Klein–Gordon levels of a spinless particle in the Deutsch potential, from both sides

In the continuum in two dimensions (ħ = c = 1, unit mass), (E − V)²ψ = (1 − ∇²)ψ with V = −0.9(1 − e^(−r))/r. Bound the lowest positive E for m = 0, |m| = 1 and |m| = 2. Errors are relative to the binding energy 1 − E.

Bounds are rounded outwards (lower ones down, upper ones up). Errors come from the printed numbers.

In each sector, and for any φ(r), completing a square gives 1 − ∇² ≥ M = 1 + φ′ + (2|m| + 1)φ/r − φ². A solution needs (E − V)² ≥ M somewhere, and V ≤ 0, so E ≥ inf L with L = V + √M. From above, a trial energy E < 1 is at or above the level once ⟨(E − V)²⟩ ≥ 1 + ⟨p²⟩ in some state, so any reduced radial function u gives E ≤ ⟨V⟩ + √(1 + ⟨p²⟩ − ⟨V²⟩ + ⟨V⟩²). From a simple start, and with coefficients from convex optimization, each step adds the term that does best and can be rounded and proved in interval arithmetic, with near ties going to the shorter formula. A few of the others, picked by rank, are compared with it, using unrounded and uncertified optima. The tables give L at a few radii, the lower bound's error, and the time to round and prove it. Errors are measured from the middle of a validated node count's interval.

Take m = 0.
1. With φ = 0.5, M = 0.5/r + 0.75 and L ≥ 0.548, tightest at r ≈ 0.95.
2. Adding e^(−r) removes 95% of the error. That gain would be 89% as large with r/√(4 + r²) and 39% with r/√(0.25 + r²). With φ = 0.63 − 0.614e^(−r), M = 0.63/r + 0.6031 − 0.614e^(−r)/r + 1.38764e^(−r) − 0.376996e^(−2r) and L ≥ 0.6389, tightest at r ≈ 1.8.
3. Adding r/(4 + r²) removes 75% of the error. That gain would be 82% as large with r e^(−0.5r) and 10% with e^(−5r). With φ = 0.74 − 0.728e^(−r) − 0.33r/(4 + r²), M = 0.74/r + 0.4524 − 0.66/(4 + r²) + 0.4884r/(4 + r²) − 0.728e^(−r)/r + 1.80544e^(−r) + 0.5511r²/(4 + r²)² − 0.48048r e^(−r)/(4 + r²) − 0.529984e^(−2r) and L ≥ 0.6426, tightest at r ≈ 0.50 and 2.6.
4. Adding 1/(1 + r) removes 66% of the error. That gain would be 91% as large with r e^(−r) and 59% with e^(−0.2r). With φ = 0.76 − 0.62e^(−r) − 0.284r/(4 + r²) − 0.1398/(1 + r), φ′ + φ/r = 0.76/r + 0.62(r − 1)e^(−r)/r − 2.272/(4 + r²)² − 0.1398/(r(1 + r)²) and L ≥ 0.64342, tightest at r ≈ 0.81 and 2.6.
A node count gives 0.6438431 < E < 0.6438432.
step | L(0.1) | L(0.63) | L(1.4) | L(2.7) | L(5) | error | time
1 | 1.541 | 0.575 | 0.568 | 0.656 | 0.743 | 27% | 20 ms
2 | 0.6582 | 0.6423 | 0.6400 | 0.6444 | 0.6801 | 1.4% | 60 ms
3 | 0.6608 | 0.6427 | 0.6436 | 0.6427 | 0.6512 | 0.35% | 0.1 s
4 | 0.64358 | 0.64352 | 0.64384 | 0.64342 | 0.64863 | 0.12% | 0.3 s
u = √r e^(−0.49r) has ⟨p²⟩ = 0.2401, ⟨V⟩ = −49/110 ≈ −0.4455 and ⟨V²⟩ ≈ 0.2291, so the root is about 1.0998 and E ≤ 0.655 (3.1%). u = √r e^(−0.711√(r² + 2.25)) has ⟨p²⟩ ≈ 0.2531208, ⟨V⟩ ≈ −0.4645068 and ⟨V²⟩ ≈ 0.2402387, so the root is about 1.1084443 and E ≤ 0.643938 (0.027%). The Schrödinger level, near 0.6615 with its rest mass, is too high by about 5.0%.

Take |m| = 1. As V ≥ −0.9/r, N = ½ + √(1 − 0.81) ≈ 0.935890 gives E ≥ N/√(N² + 0.81) ≥ 0.720 (84%).
1. With φ = 0.53, M = 1.59/r + 0.7191 and L ≥ 0.832, tightest at r ≈ 2.9.
2. Adding r/√(4 + r²) removes 81% of the error. That gain would be 93% as large with r e^(−0.2r). With φ = 0.18 + 0.354r/√(4 + r²), M = 0.54/r + 0.9676 + 1.416/√(4 + r²) − 0.12744r/√(4 + r²) − 0.125316r²/(4 + r²) − 0.354r²/(4 + r²)^(3/2) and L ≥ 0.8449, tightest at r ≈ 2.0.
3. Adding r/(1 + r²) removes 90% of the error. That gain would be 95% as large with e^(−0.1r). With φ = 0.06 + 0.4703r/√(4 + r²) + 0.083r/(1 + r²), φ′ + 3φ/r = 0.18/r + 0.4703(16 + 3r²)/(4 + r²)^(3/2) + 0.166(2 + r²)/(1 + r²)² and L ≥ 0.84754, tightest at r ≈ 1.1, 3.4 and 26.
A node count gives 0.8478392 < E < 0.8478393.
step | L(0.9) | L(2) | L(3.6) | L(5.7) | L(9) | error | time
1 | 0.983 | 0.841 | 0.834 | 0.842 | 0.846 | 10% | 20 ms
2 | 0.8601 | 0.8450 | 0.8471 | 0.8490 | 0.8491 | 1.9% | 80 ms
3 | 0.84790 | 0.84805 | 0.84756 | 0.84790 | 0.84789 | 0.20% | 0.2 s
u = r^(3/2) e^(−0.48r) has ⟨p²⟩ = 0.2304, ⟨V⟩ = −149508/588245 ≈ −0.254159 and ⟨V²⟩ = 6393816/82174225 ≈ 0.077808, so the root is about 1.103263 and E ≤ 0.8492 (0.89%). u = r^1.74 e^(−0.556r) has ⟨p²⟩ ≈ 0.2321099, ⟨V⟩ ≈ −0.2567346 and ⟨V²⟩ ≈ 0.0778044, so the root is about 1.1046349 and E ≤ 0.847901 (0.041%).

Take |m| = 2. As V ≥ −0.9/r, N = ½ + √(4 − 0.81) ≈ 2.28606 gives E ≥ N/√(N² + 0.81) ≥ 0.9304 (4.2%).
1. With φ = 0.368, M = 1.84/r + 0.864576 and L ≥ 0.9297, tightest at r ≈ 3.5 and ∞.
2. Adding r/(25 + r²) removes 85% of the error. That gain would be 98% as large with r e^(−0.2r). With φ = 0.356 + 0.23r/(25 + r²), M = 1.78/r + 0.873264 + 1.38/(25 + r²) − 0.16376r/(25 + r²) − 0.5129r²/(25 + r²)² and L ≥ 0.93267, tightest at r ≈ 4.8 and 9.5.
3. Adding e^(−r) removes 74% of the error. That gain would be 75% as large with r/√(1 + r²). With φ = 0.3596 + 0.16r/(25 + r²) − 0.35e^(−r), M = 1.798/r + 0.87068784 + 0.96/(25 + r²) − 0.115072r/(25 + r²) − 1.75e^(−r)/r + 0.60172e^(−r) − 0.3456r²/(25 + r²)² + 0.112r e^(−r)/(25 + r²) − 0.1225e^(−2r) and L ≥ 0.93306, tightest at r ≈ 5.8.
A node count gives 0.93319725 < E < 0.93319726.
step | L(2) | L(4.6) | L(7.5) | L(11) | L(20) | error | time
1 | 0.9468 | 0.9308 | 0.9336 | 0.9340 | 0.9330 | 5.2% | 20 ms
2 | 0.95147 | 0.93268 | 0.93273 | 0.93272 | 0.93309 | 0.79% | 80 ms
3 | 0.93568 | 0.93316 | 0.93310 | 0.93312 | 0.93309 | 0.21% | 0.2 s
u = r^(5/2) e^(−0.37r) has ⟨p²⟩ = 0.1369, ⟨V⟩ ≈ −0.1313468 and ⟨V²⟩ ≈ 0.0208448, so the root is about 1.0645690 and E ≤ 0.933223 (0.039%). u = r^(5/2) e^(−0.374√(r² + 0.64)) has ⟨p²⟩ ≈ 0.13753684, ⟨V⟩ ≈ −0.13168674 and ⟨V²⟩ ≈ 0.02088405, so the root is about 1.06489163 and E ≤ 0.9332049 (0.011%).

Without the node counts, the best bounds above put the steps from one of these levels to the next between 0.20360 and 0.20449, and between 0.08515 and 0.08567.